Delsarte–Yudin bounds for 68 axes on ℝP⁴ with the frame potential (1 − r²)⁶

N = 68 undirected axes in ℝ⁵ act as classical particles. Two at an angle θ have the distance r = sin θ. The energy E sums (1 − r²)⁶ over all 2278 pairs, and E₀ is its minimum.

Bounds are rounded outwards (lower ones down, upper ones up). Gaps come from the printed bounds, and shares of the gap are rounded so that they add up.

With t = cos²θ, a pair has f(t) = t⁶. The zonal polynomials of ℝP⁴ are P₁ = (5t − 1)/4, P₂ = (21t² − 14t + 1)/8, P₃ = (429t³ − 495t² + 135t − 5)/64, P₄ = (2431t⁴ − 4004t³ + 2002t² − 308t + 7)/128, … By the addition theorem, each structure factor S_k = 1 + (1/34) Σ_pairs P_k(t) is a sum of squares. For h = Σ c_k P_k,
E = 2312 c₀ − 34 h(1) + Σ_pairs (f − h) + 34 Σ_(k≥1) c_k S_k,
so E₀ ≥ 2312 c₀ − 34 h(1) if h ≤ f and c₁, c₂, … ≥ 0.

Where should h touch f? The uniform moments are ⟨t^j⟩ = 1/5, 3/35, 1/21, 1/33, … If S₁ to S_m vanished, a particle's 67 partners would have Σ t^j = 68⟨t^j⟩ − 1 = 63/5, 169/35, 47/21, 35/33, … up to j = m. Rule m, the Gauss or Radau quadrature for these sums, puts w partners at each root t of a polynomial. As f's derivatives are nonnegative, its Hermite interpolant there is an h ≤ f. Each has c_k ≥ 0, and proves E₀ ≥ 34 Σ w f. The last column is the rule's own 1 + Σ w P_(m+1)(t), which no real configuration can make negative. All entries are calculated from the unrounded t and w.
m | polynomial | t (w) | f(t) | lower bound | S_(m+1)
1 | 335t − 63 | 0.188 (67) | 4.424×10⁻⁵ | 0.10 | −6.5
2 | t(441t − 169) | 0 (34.12), 0.383 (32.88) | 0, 0.003167 | 3.54 | −2.6
3 | 1113t² − 602t + 33 | 0.062 (46.73), 0.479 (20.27) | 5.626×10⁻⁸, 0.01208 | 8.32 | 0.13
At m = 4 the rule needs w = −9.9 at t = 0. Rule 3 has S₅ = 4.0, S₆ = −1.2, S₇ = 1.3, S₈ = 1.2, S₉ = 1.2.

For an explicit h of degree 3, round the nodes to 0.05, 0.05, 0.5, 0.5 (doubled where h is tangent). Calculated unrounded and shown to 6 decimals (or to one digit where that would give 0), f's divided differences are
order 0: 2×10⁻⁸, 2×10⁻⁸, 0.015625, 0.015625
order 1: 0.000002, 0.034722, 0.1875
order 2: 0.077156, 0.339506
order 3: 0.583
h = 2×10⁻⁸ + 0.000002(t − 0.05) + 0.077156(t − 0.05)² + 0.583(t − 0.05)²(t − 0.5)
= −0.000536 + 0.022894t − 0.272644t² + 0.583t³
= 0.008435 + 0.084905 P₁ + 0.152399 P₂ + 0.086974 P₃.
Here f − h = (t − 0.05)²(t − 0.5)² f⁽⁴⁾(ξ)/24 ≥ 0, h(1) = 0.33271 and E₀ ≥ 8.1.

Rule 3 violates S₆ ≥ 0. Linear programs go further, with h ≤ f proved in interval arithmetic.
degree | k > 3 held at S_k ≈ 0 | nearest shells t (w) with w ≥ 0.01, uncertified | lower bound | next S_k ≤ −0.002 (k ≤ 16) | seconds
6 | 6 | 0 (10.61), 0.088 (37.29), 0.488 (19.09) | 8.717 | – | 0.06

The best of 1000 numerical descents has, numerically, 19 kinds of site, with t from 0 to 0.592. Its verified energy gives 8.717 ≤ E₀ ≤ 9.526. Relative to the upper bound, the gap is 99% at degree 1, 63% at 2, 13% at 3 and 8.5% at 6.

Of the remaining gap of 0.809, Σ (f − h) supplies 61.9% (all shares are uncertified, and from unrounded values). Here the trial's pairs are assigned to the relaxed optimum's nearest shell in t:
r | partners, relaxed | partners, trial | share of gap
0.716 | 19.1 | 17.94 | 36.2%
0.955 | 37.3 | 33.06 | 22.8%
1.000 | 10.6 | 16 | 2.9%
The S_k supply 38.1%. Forbidding P_k at degree 6 adds the last column to the relative gap. A 0 means zero within the solvers' tolerance.
k | c_k | relaxed S_k | trial S_k | share of gap | loss
1 | 0.0793 | 0 | 0.0029 | 1.0% | 92%
2 | 0.138 | 0 | 0.013 | 7.7% | 88%
3 | 0.0789 | 0 | 0.035 | 11.6% | 51%
4 | 0 | 0.39 | 0.58 | 0% | 0
5 | 0 | 3.2 | 2.7 | 0% | 0
6 | 0.0111 | 0 | 0.38 | 17.8% | 4.2%

No slack term can exceed the gap, so a ground state has S₁ ≤ 0.809/(34c₁) ≤ 0.31.